Three electrons in a triple well, in one dimension

Three electrons (ħ = m = 1) move in the continuum on the whole line, in the potential v(x) = −5 exp(−(x + 2.5)²/0.5625) − 6 exp(−x²/0.5625) − 5 exp(−(x − 2.5)²/0.5625). They have the softened Coulomb repulsion w(r) = 0.5/√(r² + 0.0625). E is the lowest doublet, and E′ the lowest quartet.

Bounds, including those on v, orbital energies and Onsager's cost, are rounded outwards (lower ones down, upper ones up). Gaps come from the printed numbers.

Cutting the line at ±6 with Neumann conditions can only lower E, and v ≥ −0.001 outside. With one, two or three electrons out there, their repulsion dropped and the rest bounded as below, the energy is at least −7.100 − 0.001 = −7.101, −4.038 − 2 × 0.001 = −4.040 or −3 × 0.001 = −0.003. So a lower bound for |x| < 6 holds on the whole line, up to −7.101.

Inside the cuts, orbitals 1 to 4 have energies of at least −4.038, −3.237, −3.229, −1.099. Dropping w gives E ≥ −2 × 4.038 − 3.237 = −11.313.

Onsager: w is positive definite, so the three electrons with countercharges 0.5, 1.1 and 0.5 at −2.5, 0 and 2.5 have energy ≥ 0, self-terms included. In place of their repulsion, v gains 0.5w(|x + 2.5|) + 1.1w(|x|) + 0.5w(|x − 2.5|), at a cost of ½(3 + 0.5² + 1.1² + 0.5²)w(0) + 1.1w(2.5) + 0.25w(5) ≤ 4.954. The new levels inside the cuts give E ≥ −2 × 2.410 − 2.301 − 4.954 = −12.075, worse than dropping w.

A preliminary trial state gives E ≤ −9.99. Bazley's inequality w ≥ P[P(w + c)⁻¹P]⁻¹P − c holds for any projection P and shift c > 0. If P keeps the orbital products with energy under the cutoff −9.99 + 3c, all others stay at or above −9.99, and a finite matrix gives the bound. Projected singly, the pairs in the orbitals (1,1,2), even or odd under exchange, would trade means for harmonic means:
pair | number | ⟨w⟩ | 1/⟨1/(w + 0.05)⟩ − 0.05
(1,1) even | 1 | 1.165 | 0.916
(1,2) odd | 1.5 | 0.216 − 0.003 ≈ 0.213 | 0.201
(1,2) even | 0.5 | 0.216 + 0.003 ≈ 0.219 | 0.203
First order is about −11.313 + 1.165 + 1.5 × 0.213 + 0.5 × 0.219 ≈ −9.719. The cutoff −9.84 keeps six doublets and gives −10.049. The best trial state's main configurations in the first eight orbitals have these uncertified weights.
orbitals | energy | in that matrix's lowest state | in the best trial state
(1,2,3) | −4.038 − 3.237 − 3.229 = −10.504 | 0.5733 | 0.8785
(1,1,2) | −2 × 4.038 − 3.237 = −11.313 | 0.4267 | 0.1192
(2,3,3) | −3.237 − 2 × 3.229 = −9.695 | left out | 0.0012
(1,3,4) | −4.038 − 3.229 − 1.099 = −8.366 | left out | 0.0004
all others | – | under 0.0005 | 0.0007

Rayleigh–Ritz with walls at ±6 gives upper bounds, and gaps are relative to w's effect, 1.31.
c | cutoff | Neumann states | lower | upper | gap | time
0.05 | −9.84 | 6 | −10.049 | −9.992 | 4.4% | 40 ms
0.7 | −7.89 | 16 | −10.013 | −9.996 | 1.3% | 50 ms
1 | −6.99 | 42 | −10.008 | −9.996 | 0.92% | 60 ms
2 | −3.99 | 133 | −10.0012 | −9.9979 | 0.25% | 70 ms
3 | −0.99 | 343 | −9.9999 | −9.9983 | 0.12% | 0.12 s
5 | 5.01 | 1045 | −9.99909 | −9.99849 | 0.046% | 0.80 s
So −9.99909 ≤ E ≤ −9.99849. The trial state has ⟨Σw⟩ ≈ 0.595 and largest natural occupations 1.375, 1.000, 0.625, under 0.001, with 0.963, 1.074 and 0.963 electrons nearest to x = −2.5, 0 and 2.5.

The same method encloses the other state.
state | bound without w (inside the cuts) | main orbitals and weight | lower | upper | minus E
lowest quartet | −10.504 | (1,2,3), over 99% | −9.976401 | −9.976389 | [0.022089, 0.022701]

Other repulsions give:
w | E | E′ − E
0.05/√(r² + 0.0625) | [−11.15199, −11.15160] | [0.70260, 0.70300]
0.125/√(r² + 0.0625) | [−10.9171, −10.9149] | [0.54495, 0.54717]
0.25/√(r² + 0.0625) | [−10.5355, −10.5284] | [0.28994, 0.29706]
0.75/√(r² + 0.0625) | [−9.72428, −9.72391] | [0.00838, 0.00879]